Frustrating spins 1/2 on a triangle of triangles

All 9 sites have spin s = 1/2. H = Σ J Sᵢ·Sⱼ over 12 bonds:
J = 2 on 1–2, 2–3, 4–5, 5–6, 7–8, 8–9
J = −1 on 1–9, 3–4, 6–7
J = x on 1–3, 4–6, 7–9
As x rises from 0, bound the first point x* at which the ground state's total spin changes.

Bounds are rounded outwards (lower ones down, upper ones up), and the intercepts and slopes of the states' lines are rounded up. Percentages come from the printed bounds.

Write H = A + xB. For x ≤ 0, Lieb–Mattis applies to the sublattices {1,3,4,6,7,9} and {2,5,8}, of spins 6×1/2 = 3 and 3×1/2 = 3/2, so S = 3/2. Let E be the lowest energy with S = 3/2, and F that of the other 4 sectors. Certified diagonalization (<0.1 s) gives, at x = 0:
S | multiplets | energy ≥ | slope ⟨B⟩ ≤
1/2 | 42 | −5.882 | 0.654
3/2 | 48 | −6.412 | 0.746
5/2 | 27 | −3.645 | 0.747
7/2 | 8 | −0.751 | 0.751
9/2 | 1 | 2.249 | 0.751

Split B into solvable pieces:
  S₁·S₃ ≥ −(1/2)×(1/2 + 1) = −0.75; likewise S₄·S₆ and S₇·S₉
So B ≥ −3×0.75 = −2.25. By Weyl, F ≥ −5.882 − 2.25x while E's state at x = 0 gives E ≤ −6.411 + 0.746x, so x* ≥ 0.529/2.996 ≥ 0.176.

E and F are concave, so they lie above their chords and below their states' lines ⟨A⟩ + x⟨B⟩. The spin holds while one of E's lines is under F's chords, and has changed once one of F's lines is under E's chords. A coarse scan first finds the spin changed at x = 2, so start there.
x = 2: E ≥ −4.95 with line −6.156 + 0.604x, and F ≥ −5.112 (S = 1/2) with line −4.7 − 0.205x.
  −6.411 + 0.746x minus F's chord is −0.529 at 0 and 0.193 at 2, so x* ≥ 2×0.529/0.722 ≥ 1.46.
  −4.7 − 0.205x minus E's chord is 1.712 at 0 and −0.16 at 2, so x* ≤ 2×1.712/1.872 ≤ 1.83.
x = 1.6: E ≥ −5.227 with line −6.386 + 0.726x, and F ≥ −5.114 (S = 1/2) with line −5.352 + 0.15x.
  [0, 1.6] is safe: at worst, at 1.6, −5.224 < −5.114.
  −6.386 + 0.726x minus F's chord is −0.1104 at 1.6 and 0.178 at 2, so x* ≥ 1.6 + 0.4×0.1104/0.2884 ≥ 1.753.
  −5.352 + 0.15x minus E's chord is 0.115 at 1.6 and −0.102 at 2, so x* ≤ 1.6 + 0.4×0.115/0.217 ≤ 1.812.
x = 1.85: E ≥ −5.049 with line −6.326 + 0.691x, and F ≥ −5.097 (S = 1/2) with line −5.062 − 0.018x.
  −6.326 + 0.691x minus F's chord is −0.1064 at 1.6 and 0.04935 at 1.85, so x* ≥ 1.6 + 0.25×0.1064/0.15575 ≥ 1.770.
  −5.062 − 0.018x minus E's chord is 0.1362 at 1.6 and −0.0463 at 1.85, so x* ≤ 1.6 + 0.25×0.1362/0.1825 ≤ 1.787.
x = 1.78: E ≥ −5.0972 with line −6.3541 + 0.7062x, and F ≥ −5.0974 (S = 1/2) with line −5.1562 + 0.0332x.
  −6.3541 + 0.7062x minus F's chord is −0.11018 at 1.6 and 0.000336 at 1.78, so x* ≥ 1.6 + 0.18×0.11018/0.110516 ≥ 1.7794.
  −5.1562 + 0.0332x minus E's chord is 0.000096 at 1.78 and −0.04578 at 1.85, so x* ≤ 1.78 + 0.07×0.000096/0.045876 ≤ 1.7802.

So 1.7794 ≤ x* ≤ 1.7802. The width is 0.045% of the lower end, and Weyl's bound reached 9.9% of that end. To first order in x, S = 1/2 would cross at (−5.882 + 6.412)/(0.746 − 0.654) ≈ 5.76. Classical spins start to cant near 1.00. Further diagonalization finds a ground state with S = 1/2 at x = 1.79, 2, 3, 5 and 10.